Symmetry sectors of the t–J model on a tetrahedron

The bonds ⟨ij⟩ are 1–2, 1–3, 1–4, 2–3, 2–4, 3–4. N electrons, at most one to a site, hop with amplitude −t and interact by Σ J(Sᵢ·Sⱼ − nᵢnⱼ/4). Enclose the lowest eigenvalue E₀, and find its symmetry, for
  (a) N = 3; t = 1; J = 1
  (b) N = 3; t = 1; J = 2
  (c) N = 3; t = −2; J = 1
  (d) N = 3; t = 3; J = 2

(a) Label an empty site 0, and order the creation operators by site, ↑ before ↓. A symmetry relabels them, and reordering gives a sign. Take Sᶻ = 1/2, which every multiplet has. Split the 12 states by their signs under the site swap (1 2)(3 4) and the site swap (1 3)(2 4). In a sector, the amplitudes of a few configurations fix the rest, and each row below gives Hψ at one of them.

Sector (+ +), on ↑↑↓0, ↑↓↑0, ↑↓0↑: [[0, 3/2, −3/2], [3/2, 0, −3/2], [−3/2, −3/2, 0]]. Each diagonal entry, less the sizes of the rest of its row, gives the start of a Gershgorin disc: −3, −3, −3. So no level is below −3.

Sector (+ −), on ↑↑↓0, ↑↓↑0, ↑↓0↑: [[0, −1/2, 1/2], [−1/2, −2, −3/2], [1/2, −3/2, −2]]. Its characteristic polynomial is x³ + 4x² + (5/4)x − 7/4 = (x − 1/2)(x + 1)(x + 7/2). The lowest root is −7/2 = −3.5.

Sector (− +), on ↑↑↓0, ↑↓↑0, ↑↓0↑: [[−2, −1/2, 3/2], [−1/2, 0, −1/2], [3/2, −1/2, −2]]. Its polynomial is that of (+ −).

Sector (− −), on ↑↑↓0, ↑↓↑0, ↑↓0↑: [[−2, 3/2, −1/2], [3/2, −2, −1/2], [−1/2, −1/2, 0]]. Its polynomial is that of (+ −).

So E₀ = −7/2 = −3.5, in sectors (+ −), (− +) and (− −). Every level of the other sector is at least 0.50 higher. A bound from the fully symmetric sector alone would have been false.

(b) Split the 12 states by their signs under the site swap (1 2)(3 4) and the site swap (1 3)(2 4).

Sector (+ +), on ↑↑↓0, ↑↓↑0, ↑↓0↑: [[−1, 2, −2], [2, −1, −2], [−2, −2, −1]]. Its polynomial is x³ + 3x² − 9x − 27 = (x − 3)(x + 3)². The lowest root is −3.

Sector (+ −), on ↑↑↓0, ↑↓↑0, ↑↓0↑: [[−1, 0, 0], [0, −3, −2], [0, −2, −3]]. Its polynomial is x³ + 7x² + 11x + 5 = (x + 1)²(x + 5). The lowest root is −5.

Sector (− +), on ↑↑↓0, ↑↓↑0, ↑↓0↑: [[−3, 0, 2], [0, −1, 0], [2, 0, −3]]. Its polynomial is that of (+ −).

Sector (− −), on ↑↑↓0, ↑↓↑0, ↑↓0↑: [[−3, 2, 0], [2, −3, 0], [0, 0, −1]]. Its polynomial is that of (+ −).

So E₀ = −5, in sectors (+ −), (− +) and (− −). Every level of the other sector is at least 2.00 higher. A bound from the fully symmetric sector alone would have been false.

(c) Split the 12 states by their signs under the site swap (1 2)(3 4) and the site swap (1 3)(2 4).

Sector (+ +), on ↑↑↓0, ↑↓↑0, ↑↓0↑: [[−3, −3/2, 3/2], [−3/2, −3, 3/2], [3/2, 3/2, −3]]. Its polynomial is x³ + 9x² + (81/4)x + 27/2 = (x + 3/2)²(x + 6). The lowest root is −6.

Sector (+ −), on ↑↑↓0, ↑↓↑0, ↑↓0↑: [[−3, 5/2, −5/2], [5/2, 1, 3/2], [−5/2, 3/2, 1]]. Its polynomial is x³ + x² − (79/4)x + 55/2 = (x − 5/2)(x − 2)(x + 11/2). The lowest root is −11/2 = −5.5.

Sector (− +), on ↑↑↓0, ↑↓↑0, ↑↓0↑: [[1, 5/2, −3/2], [5/2, −3, 5/2], [−3/2, 5/2, 1]]. Its polynomial is that of (+ −).

Sector (− −), on ↑↑↓0, ↑↓↑0, ↑↓0↑: [[1, −3/2, 5/2], [−3/2, 1, 5/2], [5/2, 5/2, −3]]. Its polynomial is that of (+ −).

So E₀ = −6, in sector (+ +). Every level of the other sectors is at least 0.50 higher.

(d) Split the 12 states by their signs under the site swap (1 2)(3 4) and the site swap (1 3)(2 4).

Sector (+ +), on ↑↑↓0, ↑↓↑0, ↑↓0↑: [[1, 4, −4], [4, 1, −4], [−4, −4, 1]]. Gershgorin's discs start at −7, −7, −7. So no level is below −7.

Sector (+ −), on ↑↑↓0, ↑↓↑0, ↑↓0↑: [[1, −2, 2], [−2, −5, −4], [2, −4, −5]]. Its polynomial is x³ + 9x² − 9x − 81 = (x − 3)(x + 3)(x + 9). The lowest root is −9.

Sector (− +), on ↑↑↓0, ↑↓↑0, ↑↓0↑: [[−5, −2, 4], [−2, 1, −2], [4, −2, −5]]. Its polynomial is that of (+ −).

Sector (− −), on ↑↑↓0, ↑↓↑0, ↑↓0↑: [[−5, 4, −2], [4, −5, −2], [−2, −2, 1]]. Its polynomial is that of (+ −).

So E₀ = −9, in sectors (+ −), (− +) and (− −). Every level of the other sector is at least 2.00 higher. A bound from the fully symmetric sector alone would have been false.